Is the CCSD density matrix that of any state? H₂BSiH₂⁻ with B–Si at 2.2 Å, (8e, 8o)

The model geometry is planar C2v, with these bond lengths in Å: B–Si 1.87; B–H1, B–H2 1.22; Si–H3, Si–H4 1.51. Angles: H1–B–Si 121°, H3–Si–B 127°. From there B–Si is set to 2.2 Å, the pieces moving rigidly. H is the Coulomb Hamiltonian of 8 electrons in the 8 natural orbitals of a ¹A₁ CASSCF/def2-SVP solution, with 8 inner orbitals (5 a₁, 1 b₁, 2 b₂) kept full. This finite model is defined by its integrals in double precision, and its lower bounds say nothing about the continuum.

Orbitals (C2v labels; main atomic weights):
1 (a₁): σ(B–H); H1/H2 1s 53%, B 2s 36%
2 (b₂): σ(B–H); H1/H2 1s 52%, B 2p 48%
3 (a₁): σ(B–Si); Si 3p 34%, B 2p 33%, Si 3s 21%
4 (b₁): π(B–Si); Si 3p 65%, B 2p 34%
5 (b₁): π*(B–Si); B 2p 64%, Si 3p 35%
6 (a₁): σ*(B–Si); Si 3s 27%, B 2s 26%, B 2p 25%
7 (a₁): σ*(B–H); H1/H2 1s 43%, B 2s 24%
8 (b₂): σ*(B–H); B 2p 45%, H1/H2 1s 44%, non-valence 10%

The determinant Φ with occupations |22220000⟩ lies at −315.7377 hartree. E is H's lowest singlet eigenvalue, in millihartree (mEh) from there, and −E will be called the correlation energy. Which positivity conditions do the CCSD moments break, and does that take the CCSD energy below E?

Energy bounds are rounded outwards (lower ones down, upper ones up), and the Hartree–Fock, MP2, CCSD and CCSD(T) energies towards E. The bounds' gaps, and the percentages that follow, come from the printed numbers.

⟨H⟩ is linear in the one- and two-electron density matrices (the moments), so its minimum under conditions that every state obeys is a lower bound, here certified in interval arithmetic. The minimizing moments are called the optimum. With annihilators a, occupations n = a†a and their total N, ⟨B†B⟩ ≥ 0 for any linear combination B of monomials aa (D), a†a† (Q) or a†a (G). For aaa (T1) or a†aa (T2), the three-electron terms cancel in ⟨B†B + BB†⟩ ≥ 0. The moments are spin-invariant, and obey the sum rules ⟨X(N − 8)⟩ = ⟨XS_z⟩ = 0 for X = 1 or a†a.

Full CI (492 ¹A₁ functions) gives a state Ψ with the leading weights |22220000⟩ 0.899, |22202000⟩ 0.044, |22111100⟩ 0.021, |22020200⟩ 0.0078, |11220011⟩ 0.0056, |20220002⟩ 0.0031. Ψ proves E ≤ −82.788 and is numerically exact, so a lower bound's gap to that is its own slack. MP2, CCSD (iterated from the CISD amplitudes) and CCSD(T) are floating-point values for the same H, on the restricted Hartree–Fock solution that Φ relaxes to. Its HOMO–LUMO gap is 0.34 hartree. In mEh from Φ, it lies at −1.884, MP2 at −58.877, CCSD at −81.029 and CCSD(T) at −82.372.

The CCSD moments are symmetrized matrix elements between its left (Λ) and right states. They obey the sum rules and give its energy, but since the two states differ, squares need not be positive. Like the optima, they are uncertified. In this selection, n with no arrow counts both spins, and S is an orbital's spin.
rounded mean of | Ψ | CCSD | DQG+T1+T2 | DQG
n₁ | 1.981 | 1.981 | 1.980 | 1.972
n₂ | 1.978 | 1.978 | 1.978 | 1.974
n₃ | 1.955 | 1.958 | 1.954 | 1.949
n₄ | 1.877 | 1.889 | 1.877 | 1.863
n₅ | 0.121 | 0.109 | 0.122 | 0.134
n₆ | 0.049 | 0.046 | 0.050 | 0.058
n₇ | 0.020 | 0.020 | 0.021 | 0.027
n₈ | 0.019 | 0.018 | 0.019 | 0.024
a†₅↑a†₅↓a₄↓a₄↑ | −0.207 | −0.198 | −0.207 | −0.210
a†₆↑a†₆↓a₃↓a₃↑ | −0.092 | −0.093 | −0.095 | −0.100
a†₈↑a†₈↓a₂↓a₂↑ | −0.058 | −0.058 | −0.058 | −0.067
S₃·S₄ | −0.012 | −0.012 | −0.013 | −0.018
S₃·S₆ | −0.010 | −0.009 | −0.010 | −0.012

An eigenvalue is the least value of a condition's mean square over B with coefficients of norm 1. For the CCSD moments:
condition | eigenvalue | its operator B
D | −0.00030 | 0.72 a₅↓a₅↑ − 0.64 a₆↓a₆↑ − 0.15 a₇↓a₇↑ + 0.13 a₄↓a₄↑ − 0.12 a₈↓a₈↑ + …
Q | −0.00030 | 0.89 a†₃↑a†₃↓ − 0.42 a†₄↑a†₄↓ + …
G | −0.00026 | 0.56 a†₃↑a₅↑ − 0.56 a†₃↓a₅↓ + 0.42 a†₄↑a₆↑ − 0.42 a†₄↓a₆↓ + …
T1 | above −10⁻⁵ | –
T2 | −0.00087 | 0.46 n₅↑a₄↑ + 0.45 n₅↓a₄↑ + 0.34 a†₆↑a₅↑a₃↑ − 0.28 a†₄↓a₅↓a₅↑ − 0.24 n₄↓a₄↑ + …

CCSD violates D, for example on orbitals 1 [σ(B–H)], 3 [σ(B–Si)], 4 [π(B–Si)], 5 [π*(B–Si)] and 6 [σ*(B–Si)]. Take B₁ = a₄↑a₁↑, B₂ = a₄↑a₃↑ and B₃ = a₆↑a₅↑.
rounded mean of | Ψ | CCSD
B₁†B₁ = n₁↑n₄↑ | 0.92957 | 0.93528
B₂†B₂ = n₃↑n₄↑ | 0.91924 | 0.92458
B₃†B₃ = n₅↑n₆↑ | 0.00312 | 0.00111
B₁†B₂ = n₄↑a†₁↑a₃↑ | −0.00038 | −0.00041
B₁†B₃ = a†₁↑a†₄↑a₆↑a₅↑ | −0.00841 | −0.00821
B₂†B₃ = a†₃↑a†₄↑a₆↑a₅↑ | 0.03479 | 0.03199
For B = B₁ − 3B₂ + 79B₃, the last column gives ⟨B†B⟩ = 0.93528 + 9×0.92458 + 6241×0.00111 + 6×0.00041 − 158×0.00821 − 474×0.03199 = −0.27397, against 10.85769 in Ψ.

CCSD violates Q, for example on orbitals 3 [σ(B–Si)], 4 [π(B–Si)] and 5 [π*(B–Si)]. Take B₁ = a†₅↑a†₅↓, B₂ = a†₄↑a†₄↓ and B₃ = a†₃↑a†₃↓.
rounded mean of | Ψ | CCSD
B₁†B₁ = (1−n₅↑)(1−n₅↓) = 1 − n₅↑ − n₅↓ + n₅↑n₅↓ | 0.92725 | 0.93357
B₂†B₂ = (1−n₄↑)(1−n₄↓) = 1 − n₄↑ − n₄↓ + n₄↑n₄↓ | 0.04928 | 0.04343
B₃†B₃ = (1−n₃↑)(1−n₃↓) = 1 − n₃↑ − n₃↓ + n₃↑n₃↓ | 0.00977 | 0.00932
B₁†B₂ = a₅↓a₅↑a†₄↑a†₄↓ = a†₄↑a†₄↓a₅↓a₅↑ | −0.20694 | −0.19811
B₁†B₃ = a₅↓a₅↑a†₃↑a†₃↓ = a†₃↑a†₃↓a₅↓a₅↑ | −0.01340 | −0.01457
B₂†B₃ = a₄↓a₄↑a†₃↑a†₃↓ = a†₃↑a†₃↓a₄↓a₄↑ | 0.00635 | 0.00682
For B = B₁ + 5B₂ − 2B₃, the last column gives ⟨B†B⟩ = 0.93357 + 25×0.04343 + 4×0.00932 − 10×0.19811 + 4×0.01457 − 20×0.00682 = −0.00262, against 0.05553 in Ψ.

CCSD violates G, for example on orbitals 3 [σ(B–Si)], 4 [π(B–Si)], 5 [π*(B–Si)] and 6 [σ*(B–Si)]. Take B₁ = a†₅↑a₃↓, B₂ = a†₆↑a₄↓ and B₃ = a†₄↑a₆↓.
rounded mean of | Ψ | CCSD
B₁†B₁ = n₃↓(1−n₅↑) = n₃↓ − n₃↓n₅↑ | 0.92608 | 0.93146
B₂†B₂ = n₄↓(1−n₆↑) = n₄↓ − n₄↓n₆↑ | 0.92455 | 0.92993
B₃†B₃ = (1−n₄↑)n₆↓ = n₆↓ − n₄↑n₆↓ | 0.01040 | 0.00840
B₁†B₂ = a†₃↓a₅↑a†₆↑a₄↓ = −a†₃↓a†₆↑a₅↑a₄↓ | 0.00446 | 0.00458
B₁†B₃ = a†₃↓a₅↑a†₄↑a₆↓ = a†₃↓a†₄↑a₆↓a₅↑ | 0.08264 | 0.08038
B₂†B₃ = a†₄↓a₆↑a†₄↑a₆↓ = −a†₄↑a†₄↓a₆↓a₆↑ | 0.03916 | 0.03911
For B = 2B₁ + B₂ − 22B₃, the last column gives ⟨B†B⟩ = 4×0.93146 + 0.92993 + 484×0.00840 + 4×0.00458 − 88×0.08038 − 44×0.03911 = −0.05459, against 0.68495 in Ψ.

The lower bounds L are:
conditions | L | gap over −E | seconds
DQ | −365.229 | 341% | 0.05
DQG | −95.935 | 16% | 0.09
DQG+T1 | −86.352 | 4.3% | 0.2
DQG+T1+T2 | −83.235 | 0.54% | 1.3
Each comes with an identity ⟨H⟩ − L = a sum of squares, which holds for any moments that obey the sum rules. Split by condition, the certificates found give, in mEh:
certificate | moments | D | Q | G | T1 | T2 | rounding | ⟨H⟩ − L
DQ | Ψ | 136.166 | 146.274 | – | – | – | 0.001 | 282.441
DQ | CCSD | 135.920 | 148.281 | – | – | – | −0.001 | 284.200
DQG | Ψ | 1.707 | 1.927 | 9.512 | – | – | 0.001 | 13.147
DQG | CCSD | 1.695 | 1.946 | 11.265 | – | – | 0.000 | 14.906
DQG+T1 | Ψ | 0.076 | 0.150 | 1.299 | 2.038 | – | 0.001 | 3.564
DQG+T1 | CCSD | 0.078 | 0.121 | 2.912 | 2.212 | – | 0.000 | 5.323
DQG+T1+T2 | Ψ | 0.007 | 0.007 | 0.161 | 0.000 | 0.271 | 0.001 | 0.447
DQG+T1+T2 | CCSD | 0.017 | 0.005 | 0.758 | 0.000 | 1.427 | −0.001 | 2.206

CCSD is at least 1.759 mEh above E (about 2.1% of −E), although no state has its moments. CCSD(T) is at least 0.416 mEh above E (about 0.50% of −E). MP2 is at least 23.911 mEh above E (about 29% of −E).